Effective mass along ∇x from the ground state's density, in a simple cubic lattice with space group Pa3̄

In the infinite continuum, H = −∇² + (∇²√ρ)/√ρ has ground state √ρ, where

ρ = 1 + 0.25 C₁ + 0.5 C₂
C₁ = cos(2x + y) − cos(2x − y) + cyclic
C₂ = sin 2x cos y sin z + cyclic

For small k along ∇x the lowest band is φ|k|². Bound φ = m/m*, which is also a mean-field condensate's superfluid fraction at this density. “+ cyclic” adds the two images, under x → y → z → x, of all the terms before it in its sum.

Bounds and percentage ranges are rounded outwards (lower limits down, upper ones up). Percentages come from the printed numbers.

For periodic u, the state √ρ exp(iκ(x + u)) has energy κ²J, where J = ⟨ρ|∇(x + u)|²⟩ is a mean over the cell. The best u is exact to order κ², so φ = min J. Subdividing the cell proves 0.18 ≤ ρ ≤ 2.86, so φ ≥ 0.18. By Cauchy–Schwarz, any conserved current also gives a lower bound. A uniform one gives φ ≥ 1/⟨1/ρ⟩ ≥ 0.73, and straight streamlines (Leggett) the mean of each line's harmonic mean, φ ≥ 0.78. At fixed x, ρ averages to 1, so no u(x) improves on φ ≤ 1.

Any u has a residual r = ∇·ρ∇(x + u), and correcting it would lower J by exactly ⟨r (−∇·ρ∇)⁻¹ r⟩. Replacing ρ there by its extremes puts the minimum between J − R/0.18 and J − R/2.86, where R = ⟨r (−∇²)⁻¹ r⟩. These 35 waves are needed, with −∇²f = tf:

wave | t | mean square
f₁ = cos 2x sin y | 5 | 1/4
f₂ = cos x sin 2z | 5 | 1/4
f₃ = cos 2x cos y sin z | 6 | 1/8
f₄ = cos x sin 2y cos z | 6 | 1/8
f₅ = sin x sin y sin 2z | 6 | 1/8
f₆ = sin x cos y cos z | 3 | 1/8
f₇ = sin 2x | 4 | 1/2
f₈ = sin 2x sin 2y sin z | 9 | 1/8
f₉ = cos 2x sin y cos 2z | 9 | 1/8
f₁₀ = cos x cos 2y sin 2z | 9 | 1/8
f₁₁ = sin 3x cos y cos z | 11 | 1/8
f₁₂ = sin x cos 3y cos z | 11 | 1/8
f₁₃ = sin x cos y cos 3z | 11 | 1/8
f₁₄ = cos 3x sin 2z | 13 | 1/4
f₁₅ = cos 2x sin 3y | 13 | 1/4
f₁₆ = cos 3x sin 2y cos z | 14 | 1/8
f₁₇ = sin 3x sin y sin 2z | 14 | 1/8
f₁₈ = cos 2x cos 3y sin z | 14 | 1/8
f₁₉ = sin x sin 3y sin 2z | 14 | 1/8
f₂₀ = cos x sin 2y cos 3z | 14 | 1/8
f₂₁ = sin 4x | 16 | 1/2
f₂₂ = cos 3x cos 2y sin 2z | 17 | 1/8
f₂₃ = cos 2x sin 3y cos 2z | 17 | 1/8
f₂₄ = sin 2x sin 2y sin 3z | 17 | 1/8
f₂₅ = sin y cos 4z | 17 | 1/4
f₂₆ = sin 3x cos 3y cos z | 19 | 1/8
f₂₇ = sin 3x cos y cos 3z | 19 | 1/8
f₂₈ = sin 4x cos 2y | 20 | 1/4
f₂₉ = sin 4x cos 2z | 20 | 1/4
f₃₀ = sin 2x cos 4z | 20 | 1/4
f₃₁ = sin 4x sin 2y sin z | 21 | 1/8
f₃₂ = cos 2x sin y cos 4z | 21 | 1/8
f₃₃ = sin 3x sin 3y sin 2z | 22 | 1/8
f₃₄ = cos 3x sin 2y cos 3z | 22 | 1/8
f₃₅ = sin 4x cos 2y cos 2z | 24 | 1/8

∇x·∇C₁ = −4 f₁ − 2 f₂ and ∇x·∇C₂ = 2 f₃ + f₄ − f₅. So u = 0 has r = −f₁ − 0.5 f₂ + f₃ + 0.5 f₄ − 0.5 f₅ and R = 1²×(1/4)/5 + 0.5²×(1/4)/5 + 1²×(1/8)/6 + 0.5²×(1/8)/6 + 0.5²×(1/8)/6 ≈ 0.09375, giving 0.479 ≤ φ ≤ 0.968, which gains nothing from below. Next vary u in f₁, f₂ and f₃.

−∇·(C₁∇f₁) = −3 f₃ + 3 f₅ − 7 f₁₇ + 7 f₁₈ − 4 f₂₁ + 5 f₂₈
−∇·(C₂∇f₁) = (1/2) f₂ − (1/4) f₆ − f₁₀ + (5/4) f₁₁ + (5/4) f₁₂ + (3/2) f₁₄ − 2 f₂₂ − (9/4) f₂₆ + (5/2) f₃₁
−∇·(C₁∇f₂) = −3 f₄ − 3 f₅ − f₇ − 7 f₁₇ + 7 f₂₀ + 5 f₃₀
−∇·(C₂∇f₂) = (1/2) f₁ + (1/4) f₆ + f₈ + (5/4) f₁₁ − (5/4) f₁₃ + 2 f₂₄ − 2 f₂₅ − (9/4) f₂₇ − (5/2) f₃₂
−∇·(C₁∇f₃) = −(3/2) f₁ + f₆ + (5/2) f₉ − 3 f₁₁ − 3 f₁₃ − (7/2) f₁₅ + (9/2) f₂₃ + 5 f₂₇ − (11/2) f₃₁
−∇·(C₂∇f₃) = (3/8) f₄ − (3/8) f₅ + (7/8) f₁₆ + (7/8) f₁₇ − (7/8) f₁₉ − (7/8) f₂₀ + f₂₁ + (5/4) f₂₈ − (5/4) f₂₉ + (11/8) f₃₃ − (11/8) f₃₄ − (3/2) f₃₅

With coefficients c₁, c₂ and c₃, J = 1 + 0.5 c₁ + 0.25 c₂ − 0.25 c₃ + 1.25 c₁² + 0.125 c₁c₂ − 0.1875 c₁c₃ + 1.25 c₂² + 0.75 c₃². Near its minimum, u = −0.18 f₁ − 0.09 f₂ + 0.14 f₃ has J ≈ 0.9246 and
r = −0.025 f₁ − 0.005 f₂ + 0.025 f₃ + 0.40625 f₄ − 0.40625 f₅ − 0.04625 f₆ − 0.0225 f₇ + 0.045 f₈ − 0.0875 f₉ − 0.09 f₁₀ + 0.27375 f₁₁ + 0.1125 f₁₂ + 0.04875 f₁₃ + 0.135 f₁₄ + 0.1225 f₁₅ − 0.06125 f₁₆ − 0.53375 f₁₇ + 0.315 f₁₈ + 0.06125 f₁₉ + 0.21875 f₂₀ − 0.25 f₂₁ − 0.18 f₂₂ − 0.1575 f₂₃ + 0.09 f₂₄ − 0.09 f₂₅ − 0.2025 f₂₆ − 0.27625 f₂₇ + 0.1375 f₂₈ + 0.0875 f₂₉ + 0.1125 f₃₀ + 0.4175 f₃₁ − 0.1125 f₃₂ − 0.09625 f₃₃ + 0.09625 f₃₄ + 0.105 f₃₅.
Then R ≈ 0.0180 (its largest parts being 19% from f₄, 19% from f₅ and 14% from f₁₇), so 0.824 ≤ φ ≤ 0.919. The best u has the symmetry of ∇x·∇ρ, and all such waves up to a cutoff give:

symmetrized waves in u | J ≤ | φ ≥ | φ ≤ | width/(1 − φ) | time
10 with t ≤ 6 | 0.918 | 0.842 | 0.913 | 74% | 1 ms
22 with t ≤ 12 | 0.916 | 0.852 | 0.912 | 62% | 1 ms
49 with t ≤ 20 | 0.907 | 0.894 | 0.906 | 12% | 2 ms
111 with t ≤ 35 | 0.9045 | 0.9015 | 0.9043 | 2.9% | 3 ms
250 with t ≤ 61 | 0.90391 | 0.90343 | 0.90388 | 0.47% | 7 ms
467 with t ≤ 91 | 0.903820 | 0.903722 | 0.903814 | 0.096% | 16 ms

So 1.10642 ≤ m*/m ≤ 1.10654. Second order in ρ − 1 gives 1 − 0.09375, which is provably too high, by 2.5% to 2.7% of 1 − φ.

Changing the modulation gives:

ρ | second order | certified φ
1 + 0.125 C₁ + 0.25 C₂ | 0.9766 | [0.9771, 0.9772]
1 − 0.125 C₁ − 0.25 C₂ | 0.9766 | [0.9726, 0.9728]
1 + 0.5 C₂ | 0.9688 | [0.9683, 0.9684]